Proving the ground-state spin of a dimer of edge-sharing t₂g ions with nine electrons as Hund's coupling varies

The cluster has six orbitals and nine electrons, with model parameters in eV:
- ions A and B: orbitals xz, yz and xy at ε = 0, with xz and yz raised by 0.5; U = 4, J = 0.8
Each atom has Σ εᵢnᵢ + U Σ nᵢ↑nᵢ↓, plus Kanamori's (U − 5J/2)nᵢnⱼ − 2J Sᵢ·Sⱼ + J(c†ᵢ↑c†ᵢ↓cⱼ↓cⱼ↑ + h.c.) for each pair of its orbitals. The hopping −t Σσ (c†ᵢσ cⱼσ + h.c.) has t = 0.6 for A(xy)–B(xy); t = −0.2 for A(xz)–B(yz) and A(yz)–B(xz).

Let H(λ) be this Hamiltonian with J multiplied by λ. E(S) is the finite model's lowest energy with nine electrons and total spin S. Which spin is lowest at each point of 0.2 ≤ λ ≤ 0.6?

Lower bounds are rounded down, intervals where the spin is proved are rounded inwards, and those that contain a crossing outwards. Percentages come from the printed intervals.

Values on a grid prove nothing in between, but each E is a minimum of functions linear in λ, and so is concave. It therefore lies above the chord through any two lower bounds, between their points, and below the straight line ⟨H(λ)⟩ of any one trial state, whose slope is that state's energy of the J terms per unit λ. The lower bounds below come from verified Cholesky factorizations (the numbers of multiplets are 70 for S = 1/2 and 20 for S = 3/2; 0.06 s in all), and the lines from the lowest state at each point, rounded upwards.

λ | E(1/2) ≥ | line above E(1/2) | E(3/2) ≥ | line above E(3/2)
0.2 | 60.9440 | 66.138 − 25.9695λ | 60.9765 | 66.2606 − 26.4196λ
0.285 | 58.7309 | 66.1679 − 26.0944λ | 58.7308 | 66.2611 − 26.4219λ
0.3 | 58.3394 | 66.173 − 26.1115λ | 58.3344 | 66.2613 − 26.4224λ
0.6 | 50.4732 | 66.2481 − 26.2913λ | 50.4060 | 66.2672 − 26.4351λ

The lines above E(3/2) from λ = 0.3 and 0.6 meet at λ ≈ 0.464567, at a height of 53.9863. The rival chord, under E(1/2), is at 54.0243 there and clears both ends too, so S = 3/2 on that whole interval. Between λ = 0.2 and 0.285, the chord under E(3/2) minus the line 66.138 − 25.9695λ above E(1/2) goes from 0.0324 to −0.0058925, which gives S = 1/2 from 0.2 up to 0.271. The points were chosen one at a time, each near the middle of a long stretch that was still open. Using every interval's chords and the lines from its two ends, they decide this much:

point added | proved | share of the range left open
0.2 and 0.6 | S = 1/2 on (0.2, 0.27); S = 3/2 on (0.335, 0.6) | 16%
0.3 | S = 1/2 on (0.2, 0.2833); S = 3/2 on (0.2872, 0.6) | 0.98%
0.285 | S = 1/2 on (0.2, 0.28439); S = 3/2 on (0.2849, 0.6) | 0.13%

The doublet and the quartet cross somewhere in 0.28439 ≤ λ ≤ 0.28490. At λ = 0.285 their lines' slopes are −26.0944 and −26.4219, so raising λ favours the quartet.